Binary alloy on the hcp lattice, with V₁, V₁′, V₃, W₁ and W₂

The infinite hcp lattice consists of the integer points (x, y, z) with x − y ≡ 0 mod 3 for even z and x − y ≡ 1 mod 3 for odd z, with metric R² = x² + xy + y² + 2z². Each site has an occupation n = 0 or 1, and H = Σ V nᵢnⱼ + Σ W nᵢnⱼnₖ, counting each pair once, with couplings labelled by symmetry class. A solute atom has n = 1, and a host atom n = 0. W₁ acts on every image of the equilateral triangle (0,0,0), (1,1,0), (−1,2,0) (1 per site). W₂ acts on every image of the equilateral triangle (0,0,0), (1,1,0), (1,0,1) (6 per site).

class | R² | example | pairs per site
1 | 3 | (0,0,0) to (1,1,0), Δz = 0 | 3
1′ | 3 | (0,0,0) to (1,0,1), Δz = ±1 | 3
3 | 8 | (0,0,0) to (0,0,2) | 1

Bound the least energy per site E₀ at each concentration θ from 0 to 1/2, for (V₁, V₁′, V₃, W₁, W₂) = (6, 5, 3, 2, 2).

With spatial averages θ = ⟨n⟩, P = ⟨nᵢnⱼ⟩ and T = ⟨nᵢnⱼnₖ⟩, the energy per site is E = 3V₁P₁ + 3V₁′P₁′ + V₃P₃ + W₁T₁ + 6W₂T₂. An inequality that holds in every state of a small cluster can be averaged over all the cluster's symmetry images. That makes it a linear constraint on these moments in any configuration, periodic or not. Below, a, b, c, … are the values on a cluster's sites, in order, and brackets give the classes of their pairs. Coexisting domains of two structures attain the chord between their points (θ, E). Kanamori's method proves a chord to be E₀ by writing E minus the chord as a sum of nonnegative terms.

For (6, 5, 3, 2, 2), E = 18P₁ + 15P₁′ + 3P₃ + 2T₁ + 12T₂. A search of periodic cells suggests these structures, with moments (θ, P₁, P₁′, P₃, T₁, T₂):
I: the pure host; (0, 0, 0, 0, 0, 0); E = 0
II: solute atoms only where 2x − z ≡ 0 mod 5 (10-site cell, space group C2/c); (1/5, 0, 0, 0, 0, 0); E = 0
III: solute atoms only where x + z ≡ 0 mod 3 (6-site cell, space group C2/c); (1/3, 0, 1/9, 0, 0, 0); E = 5/3
IV: solute atoms only where 2x − z ≡ 0, 1 mod 5 (10-site cell, space group C2/c); (2/5, 1/15, 2/15, 0, 0, 0); E = 16/5
V: solute atoms only where x + y ≡ 0 mod 2 (4-site cell, B19 order); (1/2, 1/6, 1/6, 1/2, 0, 0); E = 7

Chord I–II is exact, as E = 18P₁ + 15P₁′ + 3P₃ + 2T₁ + 12T₂ ≥ 0.
On the triangular bipyramid a (1,0,−1), b (2,−1,0), c (0,0,0), d (1,1,0), e (1,0,1) [bc, bd, cd in class 1; ab, ac, ad, be, ce, de in 1′; ae in 3], the integer N = a+b+c+d+e has ⟨N⟩ = 5θ and ⟨N²⟩ = 5θ + 6P₁ + 12P₁′ + 2P₃, so (N−1)(N−2) ≥ 0 gives L₁ = 1 − 5θ + 3P₁ + 6P₁′ + P₃ ≥ 0.
Chord II–III is exact, as E − ((25/2)θ − 5/2) = (5/2)L₁ + (21/2)P₁ + (1/2)P₃ + 2T₁ + 12T₂ ≥ 0.
On the equilateral triangle a (0,0,0), b (1,1,0), c (−1,2,0) [all pairs in class 1], (a+b+c−1)(a+b+c−2) ≥ 0 gives L₂ = 1 − 3θ + 3P₁ ≥ 0.
Chord III–IV is exact, as E − (23θ − 6) = (5/2)L₁ + (7/2)L₂ + (1/2)P₃ + 2T₁ + 12T₂ ≥ 0.
On the regular tetrahedron a (2,−1,0), b (0,0,0), c (1,1,0), d (1,0,1) [ad, bd, cd in class 1′; abd, acd, bcd in T₂], L₃ = ⟨abcd + d(1−a)(1−b)(1−c)⟩ = θ − 3P₁′ + 3T₂ ≥ 0.
On the sites of L₁, N = a+b+c+d+e has ⟨N⟩ = 5θ and ⟨N²⟩ = 5θ + 6P₁ + 12P₁′ + 2P₃, so (N−2)(N−3) ≥ 0 gives L₄ = 3 − 10θ + 3P₁ + 6P₁′ + P₃ ≥ 0.
Chord IV–V is exact, as E − (38θ − 12) = 3L₂ + L₃ + 3L₄ + 2T₁ + 9T₂ ≥ 0.

The formation energies E − 50θ are −10 (II), −15 (III), −84/5 (IV) and −18 (V). A linear program at fixed θ also bounds E₀, starting from the range that the one-site moment leaves each term alone (Fréchet's inequalities). The table gives its bound at the θ of II, III, IV and V as larger clusters are admitted, and the worst gap there, relative to the 15/4 by which V beats a random arrangement with the same θ, which has E = 43/4.

θ | 1/5 | 1/3 | 2/5 | 1/2 | gap
each term alone (Fréchet) | 0 | 0 | 0 | 0 | 187%
plus L on ≤ 3 sites | 0 | 0 | 6/5 | 3 | 107%
plus L on ≤ 4 sites | 0 | 0 | 6/5 | 3 | 107%
plus L on ≤ 5 sites | 0 | 5/3 | 16/5 | 7 | 0

The searches whose results were kept took 0.04 s, with candidate clusters and inequalities already listed.